Building the Kantorovich potential of four electrons on 9 sites of a triangular lattice

A finite lattice model has four electrons, at most one per site. Along two unit vectors at 60°, the sites are A (3,0), B (1,1), C (2,1), D (3,1), E (1,2), F (1,3), G (2,3), H (0,4), J (2,4):

     A
  B C D
   E
    F G
   H   J

The Coulomb pair energy 60/r is rounded to w = 60, 35, 30, 23, 20, 17 at squared distances r² = 1, 3, 4, 7, 9, 13. The mean occupations are ρ = A 0.9, B 0.3, C 0.5, D 0.5, E 0.3, F 0.3, G 0.2, H 0.9, J 0.1. A plan is a mixture of configurations (lists of occupied sites) with these means, and V is the least mean repulsion of any plan. No quantum state with these occupations has less.

The pair energies are
   B  C  D  E  F  G  H  J
A 35 60 60 30 23 23 17 17
B    60 30 60 30 23 23 17
C       60 60 35 30 23 20
D          35 30 35 20 23
E             60 35 35 23
F                60 60 35
G                   35 60
H                      30

Given any potential u on the sites, call a configuration's repulsion minus its sum of u its net energy. If c is the lowest of the 126 net energies, averaging gives V ≥ c + Σ u_i ρ_i. Start from the Hartree potential Σ_{j≠i} w_ij ρ_j, rounded: u = A 108, B 131, C 159, D 140, E 151, F 150, G 126, H 82, J 98. The lowest is BDFJ, with c = 165 − 131 − 140 − 150 − 98 = −354, so V ≥ −354 + 485.1 = 131.1.

If every lowest configuration has at most k electrons in a set S, but ρ(S) > k, raising u on S by δ gains δ(ρ(S) − k), until a fuller configuration ties. Each step scans many sets for an S with a large gain. It lists the configurations that are lowest, then one that ties with them soonest and its present net energy. A site written twice counts double, and is raised by 2δ.
1. S = AH has ρ = 1.8 but gets none from BDFJ. ABFJ has 1 there, at 157 − 108 − 131 − 150 − 98 = −330, so δ = 24. Now u = (132, 131, 159, 140, 151, 150, 126, 106, 98), c = −354, V ≥ 174.3.
2. S = BCEH has ρ = 2 but gets 1 from ABFJ, BDFJ. BCFJ has 2 there, at 197 − 131 − 159 − 150 − 98 = −341, so δ = 13. Now u = (132, 144, 172, 140, 164, 150, 126, 119, 98), c = −367, V ≥ 187.3.
3. S = ACDFH has ρ = 3.1 but gets 2 from ABFJ, BCFJ, BCGH, BDFJ. ACEH has 3 there, at 225 − 132 − 172 − 164 − 119 = −362, so δ = 5. Now u = (137, 144, 177, 145, 164, 155, 126, 124, 98), c = −377, V ≥ 192.8.
4. S = AD has ρ = 1.4 but gets at most 1 from ABFJ, ACEH, ACFJ, BCFJ, BCGH, BDFJ, CDEH. ABDF has 2 there, at 208 − 137 − 144 − 145 − 155 = −373, so δ = 4. Now u = (141, 144, 177, 149, 164, 155, 126, 124, 98), c = −381, V ≥ 194.4.
5. S = ABCDHJ has ρ = 3.2 but gets 3 from ABDF, ABFJ, ACEH, ACFJ, ADEH, BDFJ, CDEH. BCDH has 4 there, at 216 − 144 − 177 − 149 − 124 = −378, so δ = 3. Now u = (144, 147, 180, 152, 164, 155, 126, 127, 101), c = −390, V ≥ 195.
6. S = FH has ρ = 1.2 but gets 1 from ABDF, ABFJ, ACEH, ACFJ, ADEH, BCDH, BDFJ, CDEH. ACFH has 2 there, at 218 − 144 − 180 − 155 − 127 = −388, so δ = 2. Now u = (144, 147, 180, 152, 164, 157, 126, 129, 101), c = −392, V ≥ 195.4.
7. S = ABGH has ρ = 2.3 but gets at most 2 from ABDF, ABFJ, ACEH, ACFH, ACFJ, ADEH, BCDH, BDFH, BDFJ, CDEH. ABGH has 4 there, at 156 − 144 − 147 − 126 − 129 = −390, so δ = 2/2 = 1. Now u = (145, 148, 180, 152, 164, 157, 127, 130, 101), c = −394, V ≥ 195.7.
8. S = AABCDHJ has ρ = 4.1 but gets at most 4 from ABDF, ABFJ, ABGH, ACEH, ACFH, ACGH, ADEH, BCDH, BDFH. ABDH has 5 there, at 185 − 145 − 148 − 152 − 130 = −390, so δ = 4. Now u = (153, 152, 184, 156, 164, 157, 127, 134, 105), c = −410, V ≥ 196.1.

The lowest configurations can now be mixed into ρ, and such a plan attains the bound:
probability | configuration | repulsion | sum of u
0.3 | ADEH | 60 + 30 + 17 + 35 + 20 + 35 = 197 | 607
0.2 | ACFH | 60 + 23 + 17 + 35 + 23 + 60 = 218 | 628
0.2 | ACGH | 60 + 23 + 17 + 30 + 23 + 35 = 188 | 598
0.1 | ABDH | 35 + 60 + 17 + 30 + 23 + 20 = 185 | 595
0.1 | ABFJ | 35 + 23 + 17 + 30 + 17 + 35 = 157 | 567
0.1 | BCDH | 60 + 30 + 23 + 60 + 23 + 20 = 216 | 626
Hence V = 0.3·197 + 0.2·218 + 0.2·188 + 0.1·185 + 0.1·157 + 0.1·216 = 196.1, which is 46.49 below the mean field, Σ_{i<j} w_ij ρ_i ρ_j = 242.59. Relative to that 46.49, the gap was 140% initially, 19% after step 2, 3.7% after step 4, 1.5% after step 6 and 0.86% after step 7.

A state with this density exceeds V by its mean net energy above c. The next configurations are ACFJ (1 above), ACHJ (1 above), ABFH (2 above), BDFH (4 above), ABCH (5 above) and ABHJ (5 above), which ties with two others. So any state with this density, quantum or classical, whose repulsion is at most 196.2 has at least 90% of its probability on the nine lowest ones.